The second S level of three bosons on a centre of charge 16, from its neighbours in Z

Three identical spinless bosons of unit mass and charge −1 move around a fixed charge Z = 16. In the continuum and in atomic units, H = Σᵢ(pᵢ²/2 − 16/rᵢ) + Σᵢ<ⱼ 1/rᵢⱼ. The sector S has L = 0 and even parity, with multiplets at E₁ ≤ E₂ ≤ …. Separate calculations give lower bounds on Y = E₁ + E₂ for two other values of the attracting charge Z, and for each two orthonormal trial states whose sums have kinetic energy at most T, ⟨Σ1/rᵢ⟩ at least A and repulsion at most B:
Z | Y ≥ | T | A | B
10 | −234.26163 | 234.26123 | 49.53696 | 26.84720
18 | −798.55539 | 798.55471 | 91.53653 | 50.54816
For Z = 16 it's also known that −354.82007 ≤ E₁ ≤ −354.80131.
What do these prove about E₂ at Z = 16, with no new integrals?

Bounds are rounded outwards (lower ones down, upper ones up), with square roots rounded up and Y/Z² down. Gaps come from the printed bounds.

E₂ isn't a minimum over states, but by Ky Fan's principle Y is a minimum over orthonormal pairs (in one component of each multiplet), so each row gives an upper bound T − 16A + B. Shrinking all lengths by s makes that s²T − s(16A − B), whose least value is −(16A − B)²/(4T).
From Z = 10: 16A − B = 765.74416, so Y ≤ −531.48293 as it stands, and Y ≤ −625.75881 at s ≈ 1.6344.
From Z = 18: 16A − B = 1414.03632, so Y ≤ −615.48161 as it stands, and Y ≤ −625.97424 at s ≈ 0.8854.

Without repulsion the sector begins with 1s³ at −384; 1s²2s at −288, so Y ≥ −(21/8)Z² ≥ −672. Gaps below are measured from −625.97424, relative to the 46.02576 between these two.

1. In lengths 1/Z, H/Z² has a unit attracting charge and a positive repulsion of strength 1/Z. So Y/Z² can only rise as Z falls, and Y ≥ (8/9)² × (−798.55539) ≥ −630.95735, a gap of 11%.
2. A minimum of linear functions of Z is concave, and lies above its chords. As 16 = (1/4)·10 + (3/4)·18, Y ≥ (1/4)(−234.26163) + (3/4)(−798.55539) ≥ −657.48195, a gap of 68%. Even −(21/8)Z² alone would lose (21/8) × 6 × 2 = 31.5 to this chord, against the 31.5 lost here.
3. Likewise Y/Z² is concave in 1/Z. As 1/16 = (5/32)/10 + (27/32)/18, Y ≥ 256[(5/32)(−2.34261630) + (27/32)(−2.46467713)] ≥ −626.07492, a gap of 0.22%.
4. By the dilation above, √(−Y) is a maximum of the linear functions (ZA − B)/(2√T), so it's convex in Z. Then √(−Y) ≤ (1/4) × 15.3056078 + (3/4) × 28.2587224, and Y ≥ −626.02261, a gap of 0.11%.
5. Its slope never exceeds the limit √(21/8), so Z = 10 alone gives √(−Y) ≤ 15.3056078 + 6 × 1.6201852, and Y ≥ −626.33667, a gap of 0.79%.

Thus −626.02261 ≤ Y ≤ −625.97424, by step 4. Subtracting the opposite bounds on E₁ gives −271.22130 ≤ E₂ ≤ −271.15417, and E₂ − E₁ ≥ 83.58001. Uncertified, an interpolation of separate variational energies at Z = 4, 6, 10 and 18 gives Y ≈ −625.98161, and step 4 with those energies as inputs gives −626.02200. So of the gap of 0.04837, about 0.00737 is in the borrowed trial states, 0.04039 in the chord and 0.00061 in the given lower bounds.